The Neumann gap of a polyomino of 22 squares

· A · · · ·
B C D E · ·
F G H I J ·
K L M N O P
Q · · R S ·
T · · U V ·

With ∂ψ/∂n = 0 on the boundary of these 22 unit squares, the continuum −∇² has λ₁ = 0. Bound λ₂. How good are the upper bounds from its area and moments?

Bounds are rounded outwards (lower ones down, upper ones up). Widths and ratios come from the printed bounds.

Let m be the mean of ψ on a square. Over adjacent pairs, Σ(m − m′)² ≤ ∫|∇ψ|², and the variance within the squares is at most ∫|∇ψ|²/π². Adding the variances between and within them gives 1/λ₂ ≤ 1/a + 1/π², where a is the gap of the squares' graph Laplacian.

Dropping BF, CG, EI, FK, GL, IN, JO, RS and UV leaves a tree. Join every pair of squares by its path. By Cauchy–Schwarz, 22/a is at most the largest total length of the paths through one link.

link | smaller side | sizes | each side's summed distances to it | total length
HM | ABCDEFGHIJ | 10, 12 | 17, 28 | 10×12 + 12×17 + 10×28 = 604
MN | NOPRSUV | 7, 15 | 11, 37 | 7×15 + 15×11 + 7×37 = 529
DH | ABCDE | 5, 17 | 6, 46 | 5×17 + 17×6 + 5×46 = 417
NO | OPSV | 4, 18 | 4, 55 | 4×18 + 18×4 + 4×55 = 364
LM | KLQT | 4, 18 | 6, 45 | 4×18 + 18×6 + 4×45 = 360
KL | KQT | 3, 19 | 3, 63 | 3×19 + 19×3 + 3×63 = 303
CD | ABC | 3, 19 | 2, 64 | 3×19 + 19×2 + 3×64 = 287
KQ | QT | 2, 20 | 1, 82 | 2×20 + 20×1 + 2×82 = 224
OS | SV | 2, 20 | 1, 74 | 2×20 + 20×1 + 2×74 = 208
NR | RU | 2, 20 | 1, 60 | 2×20 + 20×1 + 2×60 = 180
GH | FG | 2, 20 | 1, 54 | 2×20 + 20×1 + 2×54 = 168
HI | IJ | 2, 20 | 1, 54 | 2×20 + 20×1 + 2×54 = 168
QT | T | 1, 21 | 0, 102 | 21 + 102 = 123
SV | V | 1, 21 | 0, 94 | 21 + 94 = 115
AC | A | 1, 21 | 0, 84 | 21 + 84 = 105
BC | B | 1, 21 | 0, 84 | 21 + 84 = 105
RU | U | 1, 21 | 0, 80 | 21 + 80 = 101
OP | P | 1, 21 | 0, 76 | 21 + 76 = 97
FG | F | 1, 21 | 0, 74 | 21 + 74 = 95
IJ | J | 1, 21 | 0, 74 | 21 + 74 = 95
DE | E | 1, 21 | 0, 68 | 21 + 68 = 89

So a ≥ 11/302 and λ₂ ≥ 0.0362. The full Laplacian has the diagonal (1, 2, 4, 3, 2, 3, 4, 4, 4, 2, 3, 3, 3, 4, 4, 1, 2, 3, 3, 1, 2, 2). With 0.154 taken off it, the pivots are 0.846, 1.85, 2.12, 2.37, 1.42, 2.13, 2.43, 2.55, 2.36, 1.42, 2.10, 1.29, 0.516, −2.39, 5.66, 0.669, 2.14, 2.78, 2.13, 0.270, 1.31, 0.0028. Only N's is negative, so a > 0.154 and λ₂ ≥ 0.151. From above, try a bilinear ψ with these corner values:

  ·   8   8   ·   ·   ·   ·
 10   9   6   1  −1   ·   ·
 11   9   5   0  −5  −9   ·
 13  10   4  −3  −8 −12 −14
 17  14   4  −7 −13 −14 −14
 22  22   · −16 −16 −17   ·
 24  24   · −18 −18 −18   ·

Summed from A to V, ∫|∇ψ|² = (24 + 16 + 76 + 156 + 120 + 52 + 154 + 244 + 204 + 150 + 150 + 424 + 526 + 304 + 120 + 16 + 276 + 306 + 60 + 24 + 24 + 16)/6 = 1721/3, ∫ψ² = (2172 + 3430 + 1930 + 402 + 114 + 4186 + 1840 + 202 + 678 + 2676 + 6636 + 2512 + 268 + 2314 + 5028 + 6568 + 12792 + 6228 + 8130 + 19056 + 10416 + 10720)/36 = 54149/18 and ∫ψ = 3/4. Without its mean, ψ gives λ₂ ≤ 0.191. On triangles of diameter h, Crouzeix–Raviart elements with Liu's correction, and conforming linear ones, give these lower and upper bounds:

h | edges | lower | upper | width/upper | time
1 | 146 | 0.162 | 0.192 | 16% | 10 ms
1/2 | 556 | 0.170 | 0.182 | 6.6% | 30 ms
1/4 | 2168 | 0.1736 | 0.1779 | 2.4% | 60 ms
1/8 | 8560 | 0.1748 | 0.1765 | 0.96% | 0.5 s (also bounding λ₃ to λ₆)

From the picture's lower left corner, the centroid is (57/22, 31/11), the variances of x and y are 3673/1452 and 736/363, and their covariance is −117/242. So 3x − 2y, less its mean, gives λ₂ ≤ 0.355, which is 2.0 times the table's 0.1765. The disc of equal area (Szegő–Weinberger) gives 1.8412²π/22 ≤ 0.485, or 2.7 times.